Casimir inequalities for the spin-½ Heisenberg period-three chain

Each cell n ∈ ℤ has spins aₙ, bₙ and cₙ of length ½ (ħ = 1), and

H = Σₙ [4 aₙ·bₙ + 3 bₙ·cₙ + 2 cₙ·aₙ₊₁].

Bound the ground-state energy per cell, e, in exact rationals by adding angular momenta.

Bounds and percentage ranges are rounded outwards (lower ends down, upper ends up). The gap and percentages come from the printed bounds.

Averaged over n, let x = ⟨aₙ·bₙ⟩, y = ⟨bₙ·cₙ⟩ and z = ⟨cₙ·aₙ₊₁⟩, so that e = 4x + 3y + 2z. A block here is two groups of spins, with one coupling inside each and one between them. The pairs in a group of total length A add up to [A(A + 1) − Σs(s + 1)]/2, and groups of lengths A ≥ B have a scalar product in [−B(A + 1), AB]. A block's lowest level is a linear inequality on the means, and a linear program combines these.

Single bonds give x ≥ −3/4, y ≥ −3/4 and z ≥ −3/4, so e ≥ −3 − 9/4 − 3/2 = −27/4 = −6.75.

Blocks of three spins:
- b₁·(a₁ + c₁) ≥ −½×(1 + 1), so x + y ≥ −1 (the last optimum had −3/2).
- a₂·(c₁ + b₂) ≥ −½×(1 + 1), so x + z ≥ −1 (was −3/2).
- c₁·(b₁ + a₂) ≥ −½×(1 + 1), so y + z ≥ −1 (was −3/2).
Then e = (5/2)(x + y) + (3/2)(x + z) + (1/2)(y + z) ≥ −5/2 − 3/2 − 1/2 = −9/2 = −4.5. An optimal point is x = −1/2, y = −1/2, z = −1/2. Such blocks of four, five or six gain nothing in x, y and z alone.

All two-group blocks of up to six among seven consecutive spins (ordered a₁, b₁, c₁, a₂, …), with 18 unknowns, stay at −9/2.

From above, take products of blocks in which two groups at full length are coupled to their least total spin. The projection theorem gives the moments, and a bond between blocks has their product. Periods of 1, 2 and 3 cells were searched.
- Single spins, repeated every two cells: point a₁, c₁, b₂ up and b₁, a₂, c₂ down. Then x = −1/4, y = −1/4 and z = −1/4, so e ≤ −9/4 = −2.25.
- Pairs, repeated every two cells: couple a₁ with b₁ to a singlet, so that ⟨a₁·b₁⟩ = −3/4; likewise c₁ with a₂; likewise b₂ with c₂. Then x = (−3/4 + 0)/2 = −3/8, y = (0 − 3/4)/2 = −3/8 and z = (−3/4 + 0)/2 = −3/8, so e ≤ −27/8 = −3.375.
- Up to five spins, repeated every two cells: couple a₁ with b₁ to a singlet, so that ⟨a₁·b₁⟩ = −3/4; couple c₁ + b₂ (spin 1) with a₂ + c₂ (spin 1) to a singlet, so that, for example, ⟨c₁·a₂⟩ = −1/2. Then x = (−3/4 − 1/2)/2 = −5/8, y = (0 − 1/2)/2 = −1/4 and z = (−1/2 + 0)/2 = −1/4, so e ≤ −15/4 = −3.75.

Numerically, weighted clusters of 13 spins certify e ≥ −4.114 (0.4 s for the best cluster tried), and a matrix-product state of bond dimension 32 certifies e ≤ −4.085 (2 s). The gap between the rational bounds −9/2 and −15/4 is 0.750, about 18% of |e| ≈ 4.085. By the numerical bounds, the rational lower bound's own error is 51 to 56% of that gap.

The matrix-product state has x = −0.538, y = −0.416 and z = −0.343 (uncertified). Its excess over −9/2 is the sum of each inequality's slack times its multiplier:

inequality | slack | multiplier | product
x + y ≥ −1 | 0.046 | 5/2 | 0.115
x + z ≥ −1 | 0.119 | 3/2 | 0.179
y + z ≥ −1 | 0.241 | 1/2 | 0.121

These products, from the rounded means, add up to 0.415.

With coupling J on the z bonds, e = 4x + 3y + Jz. The inequalities above give:

J | optimal x, y, z | e ≥
0 to 1 | −3/4, −1/4, −1/4 | −15/4 − (1/4)J
1 to 7 | −1/2, −1/2, −1/2 | −7/2 − (1/2)J
7 to 16 | −1/4, −1/4, −3/4 | −7/4 − (3/4)J